Temple's bound by hand for the lowest Pᵉ level of charges −2, −1, +8 with masses 2, 3, ∞

Particles 1, 2 and 3 have charges −2, −1, +8 and masses 2, 3, ∞, and move in continuous space. With ħ = 1,
H = p₁²/4 + p₂²/6 − 16/r₁ − 8/r₂ + 2/r₁₂,
where r₁ and r₂ are measured from particle 3.
The Pᵉ sector has L = 1 and even parity. It has no s orbitals, so its continuum starts at E∞ = −64, the 2p energy of the pair (1, 3). Enclose its lowest level E₁ with a single exponential, relative to the binding energy B = E∞ − E₁.

Bounds are rounded outwards (lower ones down, upper ones up). Gaps and the final percentages come from the printed numbers.

The next level. Removing the positive term 2/r₁₂ lowers the first levels to −88 (2p2p), −224/3 (2p3p) and −70 (2p4p). On 2p2p and 2p3p, r₁₂ has the matrix D ≈ [0.2655, −0.06243; −0.06243, 0.5486], and by Cauchy–Schwarz 1/r₁₂ is at least the operator that is D⁻¹ on them and 0 elsewhere (Bazley's projection). Adding 2D⁻¹ to their energies gives [−80.2599, 0.8808; 0.8808, −70.9208], with eigenvalues −80.342 and −70.838. 2p4p and the higher states stay put, so, rounding down, E₂ ≥ −70.84. With no level in between, (H − E₁)(H + 70.84) ≥ 0, which is Temple's E₁ ≥ ⟨H⟩ − σ²/(−70.84 − ⟨H⟩) for a state with ⟨H⟩ < −70.84 and variance σ².

An uncorrelated function. Take φ = A exp(−16r₁ − 10.5r₂), with wⱼ = xⱼ + iyⱼ, A = w₁z₂ − z₁w₂ and θᵢ the angle at particle i:
Hφ/φ = −82.375 − 1/r₂ + 2/r₁₂.
Here ⟨1/r₂⟩ = 5.25 and ⟨1/r₁₂⟩ ≈ 4.10954, so ⟨H⟩ ≈ −82.3750 − 5.2500 + 8.2191 = −79.4059, which rounds up to −79.405. Also ⟨1/r₁₂²⟩ ≈ 21.0413, ⟨1/r₂²⟩ = 36.75 and ⟨1/(r₂r₁₂)⟩ ≈ 25.0486. The covariances of 1/r₂ and 1/r₁₂ are
[9.19, 3.47; 3.47, 4.15].
Weighted by the coefficients in Hφ/φ, the diagonal gives 9.2 + 16.6 and the cross terms −13.9, so σ² ≈ 11.9. Subtracting 11.9/8.565 gives −80.80 ≤ E₁ ≤ −79.405.

A correlated function. Take φ = A exp(−16r₁ − 11.5r₂ + 0.6r₁₂):
Hφ/φ ≈ −86.19167 − 1/(3r₂) + 1/r₁₂ + 4.8 cos θ₁ + 2.3 cos θ₂.
Here ⟨1/r₂⟩ ≈ 5.5188, ⟨1/r₁₂⟩ ≈ 4.1317, ⟨cos θ₁⟩ ≈ 0.55396 and ⟨cos θ₂⟩ ≈ 0.77073, so ⟨H⟩ ≈ −86.19167 − 1.83960 + 4.13170 + 2.65901 + 1.77268 = −79.46788, which rounds up to −79.467. The covariances of 1/r₂, 1/r₁₂, cos θ₁ and cos θ₂ are
[10.32, 3.515, 0.4394, −0.4272; 3.515, 4.110, −0.1482, −0.2061; 0.4394, −0.1482, 0.1333, −0.02577; −0.4272, −0.2061, −0.02577, 0.06550].
Weighted by the coefficients in Hφ/φ, the diagonal gives 1.147 + 4.110 + 3.071 + 0.346 and the cross terms −6.034, so σ² ≈ 2.64. Subtracting 2.64/8.627 gives −79.774 ≤ E₁ ≤ −79.467.

For scale, a separate calculation with 91 Hylleraas terms gives −79.538471 ≤ E₁ ≤ −79.538450, whose upper end gives B ≈ 15.5. These are several choices of exp(−αr₁ − βr₂ + γr₁₂), some tuned on a coarse grid:
choice | α, β, γ | E₁ ≤ | σ² | E₁ ≥ | gap/B
hydrogenic | 16, 12, 0 | −79.052 | 19.4 | −81.42 | 0.15
tuned for ⟨H⟩ at γ = 0 | 15.5, 10.5, 0 | −79.433 | 12.4 | −80.88 | 0.093
tuned for Temple at γ = 0 | 16, 10.5, 0 | −79.405 | 11.9 | −80.80 | 0.090
tuned for ⟨H⟩ | 16, 11, 0.6 | −79.5089 | 2.77 | −79.829 | 0.021
tuned for Temple | 16, 11.5, 0.6 | −79.467 | 2.64 | −79.774 | 0.020
exact cusps | 16, 12, 1.2 | −79.347 | 10.9 | −80.63 | 0.083

One more term, ψ = (1 + t f) A exp(−16r₁ − 11.5r₂ + 0.6r₁₂), with t chosen for the lower bound:
f | t | E₁ ≤ | σ² | E₁ ≥ | gap/B
r₁₂² | −0.14 | −79.456 | 2.617 | −79.760 | 0.020
r₁r₂ cos θ₃ | 0.58 | −79.4729 | 2.23 | −79.732 | 0.017
(r₁ − r₂)² | 0.23 | −79.478 | 2.39 | −79.755 | 0.018
r₂² | 1.1 | −79.518 | 2.03 | −79.752 | 0.015
The table leaves out f = r₁₂, r₁r₂, r₁, r₂ and (r₁₂ − r₂), each of which removes under 3% of the lower bound's error. For f = r₁r₂ cos θ₃, in Lehmann's form, E₁ ≥ −70.84 + ‖(H + 70.84)ψ‖²/⟨ψ|H + 70.84|ψ⟩ ≈ −70.84 − (77.08 − 1.281t + 0.9425t²)/(8.628 − 0.001482t − 0.01725t²), which at t = 0.58 is at least −79.732.

Measured from −79.538450, that function's upper bound is 0.42% of B higher and its lower bound 1.2% lower, against 55% without repulsion. Bazley's small matrix itself gives E₁ ≥ −80.35, which is 5.2% lower.